Two-sided bounds on the ionization energies of hydroxylamine

Hydroxylamine, H₃NO, has the SMILES NO, whose order numbers its heavy atoms. The conformer taken has these (x, y, z) in Å and their images under x → −x: N1 (0, 0.05, −0.52), O2 (0, 0.02, 0.92), H on N1 (−0.81, −0.52, −0.77), H on O2 (0, 0.96, 1.15). Ĥ is the Coulomb Hamiltonian of 8 electrons (10 more are frozen) in 8 orbitals: 5a′² 6a′² 2a″² 7a′² of Hartree–Fock (RHF) in cc-pVDZ, and the span of their 4 most occupied MP2 natural virtuals. Its rounded integrals define a finite-basis problem, not the continuum one. Energies are in eV, with totals counted from E(RHF) = −130.996 Eh. The Fock levels are 5a′ −18.03 (62% on O2), 6a′ −16.47 (50% on O2), 2a″ −12.82 (82% on O2), 7a′ −11.48 (74% on N1), 8a′ 14.62 (52% on N1), 9a′ 25.85, 10a′ 27.42 and 3a″ 32.26. Percentages are uncertified weights of orbitals on atoms and, below, of vectors in excitations i → a of the RHF determinant (only the largest are listed).

ψ is the lowest of 924 ¹A′ states (in Cs). Bound the vertical ionization energies I₁ ≤ I₂ ≤ …, counted within each symmetry, to ²A′ and ²A″ states of H₃NO⁺ in the same orbitals, with trial spaces of up to n + 1 holes and n particles (1h, 2h1p, …) and sharp floors under higher levels. Bounds are rounded outwards. Widths are taken from the printed bounds; other table entries, intermediate steps and diagnostics use unrounded values.

As exceptions, the intervals for I + ε and comparisons between bounds come from the printed numbers. In the tables, the Ritz value θ₁ is an upper bound, and so is rounded up.

A converged Temple bound fixes ψ's energy at −2.4524. Counted from there, Ritz values θ_j are upper bounds on I_j. Let W be the Gram matrix of their residuals, with W₁₁ = σ₁². Let β_m be level m + 1, rounded down after an untimed diagonalization and proved by a Cholesky factorization, so that I_(m+1) ≥ β_m. If θ_m < β_m, the eigenvalues of the m×m matrix θ_j δ_jk − W_jk/√((β_m − θ_j)(β_m − θ_k)) are lower bounds on I₁ to I_m (Lehmann; Temple for m = 1).

²A′ has 1204 states, beginning with 93% 7a′ hole, 74% 6a′ hole, 75% 5a′ hole and 72% 7a′² → 8a′, and β₁ = 15.38, β₂ = 17.31 and β₃ = 22.77. The bare 7a′ hole has θ = 11.478 + 2.452, and 31% of its variance is from 2h1p terms; its largest part is 9.2% 5a′ 2a″ 7a′ → 9a′ 3a″. At 3h2p, θ₁ = 10.638, θ₂ = 15.573, W₁₁ = 15.94, W₂₂ = 18.03 and |W₁₂| = 0.1459. Temple gives I₁ ≥ 10.638 − 15.94/(15.38 − 10.638) ≈ 7.27. For m = 2 the diagonal is 10.638 − 15.94/6.672 = 8.25 and 15.573 − 18.03/1.737 = 5.19, and the coupling 0.1459/√(6.672×1.737) = 0.0429, so I₁ ≥ 5.19 and I₂ ≥ 8.24.
space | size | ms | θ₁ | σ₁ | I₁ ≥ (m = 1) | I₁ ≥ (m = 2) | I₁ ≥ (m = 3) | I₂ without β₁ | I₃ without β₂
1h | 3 | 2 | 13.94 | 14.0 | −122 | – | −66.45 | [−25.41, 18.93] | [−8.11, 20.48]
2h1p | 39 | 2 | 12.16 | 10.7 | −23.14 | −234 | −5.16 | [−2.79, 16.91] | [4.19, 18.78]
3h2p | 215 | 3 | 10.64 | 3.99 | 7.27 | 5.19 | 9.32 | [12.89, 15.58] | [15.27, 17.45]
4h3p | 602 | 15 | 10.53 | 2.27 | 9.46 | 9.67 | 10.09 | [14.91, 15.42] | [16.80, 17.35]
5h4p | 989 | 70 | 10.491 | 0.577 | 10.421 | 10.441 | 10.462 | [15.343, 15.390] | [17.286, 17.321]
6h5p | 1165 | 130 | 10.4882 | 0.195 | 10.4802 | 10.4825 | 10.4849 | [15.3831, 15.3870] | [17.3160, 17.3192]
At 3h2p, m = 3 is 2.6 times as tight as Temple.

²A″ has 1148 states, beginning with 93% 2a″ hole, 92% 2a″ 7a′ → 8a′, 91% 2a″ 7a′ → 8a′ and 93% 6a′ 2a″ → 8a′, and β₁ = 21.87, β₂ = 23.19 and β₃ = 28.34. The bare 2a″ hole has θ = 12.823 + 2.452, and 38% of its variance is from 2h1p terms; its largest part is 9.9% 2a″² → 3a″. At 2h1p, Temple gives I₁ ≥ 13.211 − 9.642²/(21.87 − 13.211) ≈ 2.47.
space | size | ms | θ₁ | σ₁ | I₁ ≥ (m = 1) | I₁ ≥ (m = 2) | I₁ ≥ (m = 3)
1h | 1 | 0.8 | 15.28 | 14.3 | −15.75 | – | –
2h1p | 29 | 2 | 13.22 | 9.64 | 2.47 | – | 4.02
3h2p | 197 | 3 | 11.85 | 4.16 | 10.12 | −87.01 | 10.73
4h3p | 574 | 14 | 11.70 | 1.78 | 11.38 | 11.41 | 11.50
5h4p | 951 | 60 | 11.671 | 0.555 | 11.640 | 11.643 | 11.652
6h5p | 1119 | 100 | 11.6687 | 0.147 | 11.6665 | 11.6667 | 11.6673
At 5h4p, m = 3 is 1.6 times as tight as Temple. At 3h2p, m = 2 is 57 times looser than Temple.

The best bounds, including those from β, compare with Koopmans' theorem (ε is the Fock level, as rounded) as follows, for the distinct tabulated levels enclosed to within 2 eV:
state | largest part | I | width/I | Koopmans' −ε | I + ε
1 ²A′ | 93% 7a′ hole | [10.4849, 10.4882] | 0.031% | 11.48 | [−0.9951, −0.9918]
1 ²A″ | 93% 2a″ hole | [11.6673, 11.6687] | 0.012% | 12.82 | [−1.1527, −1.1513]
2 ²A′ | 74% 6a′ hole | [15.3831, 15.3870] | 0.025% | 16.47 | [−1.0869, −1.0830]
3 ²A′ | 75% 5a′ hole | [17.3160, 17.3192] | 0.018% | 18.03 | [−0.7140, −0.7108]